The spin of six strongly repelling electrons on a seven-site cluster with 12 bonds

The seven sites have one orbital each, and the 12 bonds are 1–2–…–7, 1–7, 2–7, 3–6, 4–6, 4–7 and 5–7. The Hamiltonian is H = −t Σ hᵢⱼ + U Σ nᵢ↑nᵢ↓, where hᵢⱼ = Σσ (c†ᵢσ cⱼσ + h.c.) hops along a bond. Here t = 1, so energies are in units of t.

This finite Hubbard model holds six electrons, and E(S) is its lowest energy with total spin S. Which spin does the ground state have at large U, and from which U on can that be proved?

Each U that suffices for the proof is rounded up, as are bounds marked ≤. Ratios come from the printed numbers.

The one-electron levels are −3.64405, −1.34011, −0.55472, 1 (twice), 1.34785 and 2.19103. The fully polarized state fills the lowest six, for an energy of −2.1910 at any U. There is one hole, and the product of the matrix elements −t is negative around the loop through sites 1, 2 and 7, so Nagaoka's sign condition fails. Let T be the hopping, P project on states with no doubly occupied site, and Q = 1 − P. At U = ∞ only PTP is left.

S | multiplets in P | in Q | lowest of T | lowest of PTP
0 | 35 | 455 | −11.0778 | −2.94527
1 | 63 | 525 | −9.5230 | −2.86771
2 | 35 | 105 | −7.1829 | −2.63102
3 | 7 | 0 | −2.1910 | −2.19103

The singlet wins at U = ∞, and since that state feels no repulsion, its energy E* ≈ −2.94527 is an upper bound at every U. For another spin, let γ be the height of PTP above E*, and κ the depth of T below E*, so that Q(H − E*)Q ≥ U − κ. With B = QTP, the Schur complement shows that this spin lies above E* once U > κ + ‖B(PTP − E*)⁻¹B†‖, and more crudely once U > κ + ‖B‖²/γ. For S = 1 the crude value is about 6.5777 + 22.14/0.07756. Keeping all of QHQ gives the exact U at which the spin passes E*. Each value is rounded up and verified (0.2 s in all), and covers every larger U. S = 3 has no states in Q, and stays above E*.

S | κ | γ | ‖B‖² | U that suffices: crude | with the resolvent | with all of QHQ
1 | 6.5777 | 0.07756 | 22.14 | 293 | 269 | 261
2 | 4.2376 | 0.31425 | 15.40 | 53.3 | 48.2 | 42.7

So the ground state is a singlet for every U ≥ 261. The crude test asks for 1.12 times that, and the resolvent for 1.03 times. The singlet's own energy is lower at finite U, and an upper bound found at one U holds for all smaller U. Using it in place of E* extends the proof a step at a time.

from U | E(0) ≤ | first other spin to reach it | proved down to U
261 | −3.0294 | 1 | 125
125 | −3.1208 | 1 | 79.5
79.5 | −3.2206 | 1 | 56.8
56.8 | −3.3297 | 1 | 43.2
43.2 | −3.4490 | 1 | 34.2
34.2 | −3.5790 | 1 | 27.8
27.8 | −3.7210 | 1 | 23
23 | −3.8771 | 1 | 19.2

Together these prove S = 0 for all U ≥ 19.2, where we stop. Uncertified values of E(S) − E*, for the spins that depend on U, are:

U | S = 0 | S = 1 | S = 2
10 | −2.019 | −1.736 | −0.898
20 | −1.065 | −0.893 | −0.337
50 | −0.436 | −0.322 | 0.045
100 | −0.219 | −0.124 | 0.178
200 | −0.110 | −0.023 | 0.246
500 | −0.044 | 0.037 | 0.287
1000 | −0.022 | 0.057 | 0.301

Other electron numbers N < 7 go the same way.

N | E* | other S | κ | γ | ‖B‖² | U with the resolvent | with all of QHQ
2 | −5.9574 (S = 0) | 1 | −0.9732 | 0.9732 | 0.00 | 0 | 0
3 | −6.4923 (S = 1/2) | 3/2 | −0.9534 | 0.9534 | 0.00 | 0 | 0
4 | −6.1637 (S = 1) | 0 | 3.8046 | 0.1802 | 22.77 | 99.6 | 92.4
4 | the same | 2 | −1.6248 | 1.6248 | 0.00 | 0 | 0
5 | −5.0861 (S = 1/2) | 3/2 | 3.0968 | 0.3061 | 16.82 | 53.5 | 47.5
5 | the same | 5/2 | −1.5472 | 1.5472 | 0.00 | 0 | 0